Density-matrix bounds for the pyrylium ion (C₅H₅O⁺) as its C2–H2 and C5–H5 bonds stretch, (10e, 10o)

The model geometry is planar C2v, with these bond lengths in Å: C1–C2, C1–C5 1.39; C2–C3, C4–C5 1.38; C3–O, C4–O 1.31; C1–H1 1.08; C2–H2, C5–H5 1.08; C3–H3, C4–H4 1.08. Angles: C5–C1–C2 119°, C3–C2–C1 118°, H2–C2–C1 122°, H3–C3–C2 124°. From there C2–H2 and C5–H5 are set to r = 0.9, 1.08, 1.3, 1.6, 1.8, 2.2 and 2.7 Å, the pieces moving rigidly. At each point H is the Coulomb Hamiltonian of 10 electrons in the 10 natural orbitals of a ¹A₁ CASSCF/6-31G solution, with 16 inner orbitals (10 a₁, 6 b₂) kept full. This finite model is defined by its integrals in double precision, and its lower bounds say nothing about the continuum.

Orbitals at 1.08 Å (C2v labels; main atomic weights):
1 (a₁): σ(C2–H2, C5–H5); C2/C5 2p 40%, H2/H5 1s 39%
2 (b₂): σ(C2–H2, C5–H5); C2/C5 2p 43%, H2/H5 1s 41%
3 (b₁): π(C–O); O 2p 46%, C3/C4 2p 32%
4 (b₁): π(C1–C2, C1–C5); C2/C5 2p 36%, C1 2p 33%, O 2p 31%
5 (a₂): π(C2–C3, C4–C5); C3/C4 2p 54%, C2/C5 2p 46%
6 (a₂): π*(C2–C3, C4–C5); C2/C5 2p 54%, C3/C4 2p 46%
7 (b₁): π*(C–C, C–O); C3/C4 2p 40%, C1 2p 37%
8 (b₁): π*(C–C); C2/C5 2p 42%, C3/C4 2p 27%
9 (a₁): σ*(C2–H2, C5–H5); H2/H5 1s 57%, C2/C5 2p 20%
10 (b₂): σ*(C2–H2, C5–H5); H2/H5 1s 56%, C2/C5 2p 25%

E(r) is H's lowest singlet eigenvalue, in millihartree (mEh) from −266.726 hartree. The correlation energy will mean its depth below the restricted Hartree–Fock solution of H that is reached from Φ, the closed-shell determinant of these orbitals with most weight in that state. How do the lower bounds hold up along this path, and do MP2 or coupled cluster fall below them?

Energy bounds are rounded outwards (lower ones down, upper ones up), and MP2, CCSD and CCSD(T) energies towards E. The bounds' gaps, and the percentages that follow, come from the printed numbers.

⟨H⟩ is linear in the one- and two-electron density matrices (the moments), so its minimum under conditions that every state obeys is a lower bound, here certified in interval arithmetic. The minimizing moments are called the optimum. With annihilators a, occupations n = a†a and their total N, ⟨B†B⟩ ≥ 0 for any linear combination B of monomials aa (D), a†a† (Q) or a†a (G). For aaa (T1) or a†aa (T2), the three-electron terms cancel in ⟨B†B + BB†⟩ ≥ 0. The moments are spin-invariant, and obey the sum rules ⟨X(N − 10)⟩ = ⟨XS_z⟩ = 0 for X = 1 or a†a.

Full CI gives the trial state Ψ (¹A₁), which is numerically exact, so the gaps below are the lower bounds' own slack.
r | natural occupations | weight of Φ | correlation energy | E ≤
0.9 Å | 1.99 1.99 1.96 1.93 1.91 0.08 0.08 0.04 0.01 0.01 | 0.90 | 101 | −43.696
1.08 Å | 1.98 1.98 1.97 1.93 1.91 0.08 0.08 0.04 0.02 0.02 | 0.89 | 111 | −112.950
1.3 Å | 1.97 1.96 1.96 1.93 1.91 0.08 0.08 0.04 0.04 0.04 | 0.87 | 127 | −74.812
1.6 Å | 1.96 1.92 1.92 1.92 1.91 0.09 0.08 0.08 0.08 0.04 | 0.83 | 153 | 27.369
1.8 Å | 1.96 1.92 1.91 1.87 1.86 0.14 0.13 0.09 0.08 0.04 | 0.79 | 176 | 91.589
2.2 Å | 1.96 1.92 1.90 1.72 1.68 0.32 0.28 0.09 0.08 0.04 | 0.64 | 239 | 184.00
2.7 Å | 1.96 1.92 1.90 1.47 1.35 0.65 0.53 0.10 0.08 0.04 | 0.43 | 336 | 235.36

Lower bounds, with each gap as a share of the correlation energy:
r | DQ | DQG | DQG+T1 | DQG+T1+T2
0.9 Å | −1418 (1361%) | −65.3 (21%) | −48.78 (5.0%) | −44.393 (0.69%)
1.08 Å | −1931 (1638%) | −135.9 (21%) | −118.81 (5.3%) | −113.760 (0.73%)
1.3 Å | −2193 (1668%) | −99.7 (20%) | −81.90 (5.6%) | −75.819 (0.79%)
1.6 Å | −2270 (1502%) | −0.7 (18%) | 17.90 (6.2%) | 25.964 (0.92%)
1.8 Å | −2242 (1326%) | 61.4 (17%) | 80.25 (6.4%) | 89.867 (0.98%)
2.2 Å | −2123 (965%) | 149.4 (14%) | 169.44 (6.1%) | 181.71 (0.96%)
2.7 Å | −1971 (657%) | 196.4 (12%) | 219.39 (4.8%) | 232.22 (0.93%)
mean seconds | 0.2 | 0.4 | 1 | 8.2

Next is the DQG optimum, uncertified. An eigenvalue is the least value of a condition's mean square over B with coefficients of norm 1 (– if above −10⁻⁵). At 2.7 Å another singlet is so close that the optimum may resemble a mixture of states.
r | DQG gap | largest difference from Ψ's occupations | T1 eigenvalue | T2 eigenvalue | gap closed by T1
0.9 Å | 21.604 | 0.021 | −0.019 | −0.027 | 76%
1.08 Å | 22.95 | 0.021 | −0.020 | −0.028 | 74%
1.3 Å | 24.888 | 0.022 | −0.021 | −0.030 | 72%
1.6 Å | 28.069 | 0.025 | −0.026 | −0.034 | 66%
1.8 Å | 30.189 | 0.027 | −0.029 | −0.037 | 62%
2.2 Å | 34.6 | 0.045 | −0.037 | −0.046 | 58%
2.7 Å | 38.96 | 0.056 | −0.050 | −0.074 | 59%

At 1.08 Å, Ψ has the leading weights |2222200000⟩ 0.889, |2222020000⟩ 0.018, |2220202000⟩ 0.014 (digits are occupations of that point's natural orbitals, in order). The DQG optimum violates T1, for example on orbitals 3 [π(C–O)], 4 [π(C1–C2, C1–C5)], 5 [π(C2–C3, C4–C5)] and 7 [π*(C–C, C–O)]. Take B₁ = a₄↑a₃↓a₃↑, B₂ = a₅↓a₅↑a₄↑ and B₃ = a₇↓a₇↑a₄↑ (braces are anticommutators).
rounded mean of | Ψ | DQG
{B₁†, B₁} = n₃↑n₃↓n₄↑ + (1−n₃↑)(1−n₃↓)(1−n₄↑) = 1 − n₃↑ − n₃↓ − n₄↑ + n₃↑n₃↓ + n₃↑n₄↑ + n₃↓n₄↑ | 0.941 | 0.950
{B₂†, B₂} = n₄↑n₅↑n₅↓ + (1−n₄↑)(1−n₅↑)(1−n₅↓) | 0.916 | 0.911
{B₃†, B₃} = n₄↑n₇↑n₇↓ + (1−n₄↑)(1−n₇↑)(1−n₇↓) | 0.014 | 0.004
{B₁†, B₂} = [n₄↑ + (1−n₄↑)]a†₃↑a†₃↓a₅↓a₅↑ = a†₃↑a†₃↓a₅↓a₅↑ | 0.009 | 0.013
{B₁†, B₃} = [n₄↑ + (1−n₄↑)]a†₃↑a†₃↓a₇↓a₇↑ = a†₃↑a†₃↓a₇↓a₇↑ | −0.054 | −0.073
{B₂†, B₃} = [n₄↑ + (1−n₄↑)]a†₅↑a†₅↓a₇↓a₇↑ = a†₅↑a†₅↓a₇↓a₇↑ | −0.057 | −0.068
For B = B₁ + B₂ + 9B₃, the last column gives ⟨B†B + BB†⟩ = 0.950 + 0.911 + 81×0.004 + 2×0.013 − 18×0.073 − 18×0.068 = −0.327, against 1.011 in Ψ. Alone, this 3×3 block gives E ≥ −135.5, closing 1.7% of the gap.

That optimum also violates T2, for example on orbitals 4 [π(C1–C2, C1–C5)], 6 [π*(C2–C3, C4–C5)] and 8 [π*(C–C)]. For B = a†₆↓a₈↑a₄↑, {B†, B} = n₄↑(1−n₆↓)n₈↑ + (1−n₄↑)n₆↓(1−n₈↑) = n₆↓ − n₄↑n₆↓ + n₄↑n₈↑ − n₆↓n₈↑ has the mean 0.008 in Ψ, but −0.003 in that optimum. Alone, this inequality gains next to nothing.

At 2.7 Å, where the DQG gap is largest in mEh, Ψ has the leading weights |2222200000⟩ 0.434, |2221111000⟩ 0.182, |2222020000⟩ 0.103. The DQG optimum violates T1, for example on orbitals 4, 5 [σ(C2–H2, C5–H5)] and 7 [σ*(C2–H2, C5–H5)]. Take B₁ = a₇↑a₅↓a₅↑ and B₂ = a₇↑a₄↓a₄↑.
rounded mean of | Ψ | DQG
{B₁†, B₁} = n₅↑n₅↓n₇↑ + (1−n₅↑)(1−n₅↓)(1−n₇↑) = 1 − n₅↑ − n₅↓ − n₇↑ + n₅↑n₅↓ + n₅↑n₇↑ + n₅↓n₇↑ | 0.170 | 0.229
{B₂†, B₂} = n₄↑n₄↓n₇↑ + (1−n₄↑)(1−n₄↓)(1−n₇↑) | 0.051 | 0.003
{B₁†, B₂} = [n₇↑ + (1−n₇↑)]a†₅↑a†₅↓a₄↓a₄↑ = a†₅↑a†₅↓a₄↓a₄↑ | 0.086 | 0.081
In the last column the cross term's size exceeds the Cauchy–Schwarz limit √(0.229×0.003) = 0.026. For B = B₁ − 2B₂, ⟨B†B + BB†⟩ = 0.229 + 4×0.003 − 4×0.081 = −0.083, against 0.030 in Ψ. Alone, this 2×2 block gains next to nothing.

That optimum also violates T2, for example on orbitals 4, 5 [σ(C2–H2, C5–H5)] and 6 [σ*(C2–H2, C5–H5)]. Take B₁ = a†₅↓a₆↑a₄↑ and B₂ = a†₄↓a₆↑a₅↑.
rounded mean of | Ψ | DQG
{B₁†, B₁} = n₄↑(1−n₅↓)n₆↑ + (1−n₄↑)n₅↓(1−n₆↑) = n₅↓ − n₄↑n₅↓ + n₄↑n₆↑ − n₅↓n₆↑ | 0.174 | 0.236
{B₂†, B₂} = (1−n₄↓)n₅↑n₆↑ + n₄↓(1−n₅↑)(1−n₆↑) | 0.055 | 0.001
{B₁†, B₂} = −[n₆↑ + (1−n₆↑)]a†₄↑a†₄↓a₅↓a₅↑ = −a†₄↑a†₄↓a₅↓a₅↑ | −0.086 | −0.081
In the last column the cross term's size exceeds the Cauchy–Schwarz limit √(0.236×0.001) = 0.015. For B = B₁ + 2B₂, ⟨B†B + BB†⟩ = 0.236 + 4×0.001 − 4×0.081 = −0.084, against 0.050 in Ψ. Alone, this 2×2 block gains next to nothing.

MP2, CCSD (iterated from the CISD amplitudes) and CCSD(T) are floating-point values for the same H, on the restricted Hartree–Fock solution that Φ relaxes to. A value below a lower bound is marked with the first rung that shows it. Unmarked values lie above E.
r | HOMO–LUMO gap (hartree) | MP2 | CCSD | CCSD(T)
0.9 Å | 0.49 | −8.8 | −42.36 | −43.41
1.08 Å | 0.48 | −74.5 | −111.51 | −112.62
1.3 Å | 0.48 | −30.3 | −73.19 | −74.42
1.6 Å | 0.48 | 84.1 | 29.27 | 27.87
1.8 Å | 0.48 | 159.8 | 93.6 | 92.16
2.2 Å | 0.40 | 283.6 | 186.6 | 184.56
2.7 Å | 0.26 | 377.8 | 230.9 < DQG+T1+T2 | 226.7 < DQG+T1+T2
CCSD is below this H's exact energy at 2.7 Å, by at least 232.22 − 230.9 = 1.32 mEh (0.39% of the correlation energy). CCSD(T) is below this H's exact energy at 2.7 Å, by at least 232.22 − 226.7 = 5.52 mEh (1.6% of the correlation energy).

One point's lower bound and another's upper bound enclose E(2.7 Å) − E(1.08 Å), which the trial energies put at 348.31.
conditions | at least | at most | width over that
DQG | 196.4 − (−112.950) = 309.35 | 235.36 − (−135.9) = 371.26 | 18%
DQG+T1 | 219.39 − (−112.950) = 332.34 | 235.36 − (−118.81) = 354.17 | 6.3%
DQG+T1+T2 | 232.22 − (−112.950) = 345.17 | 235.36 − (−113.760) = 349.12 | 1.1%
DQG proves that 1.08 Å is the lowest of these points in this orbital space, whereas DQ cannot rule out 0.9 Å, 1.3 Å, 1.6 Å, 1.8 Å, 2.2 Å or 2.7 Å.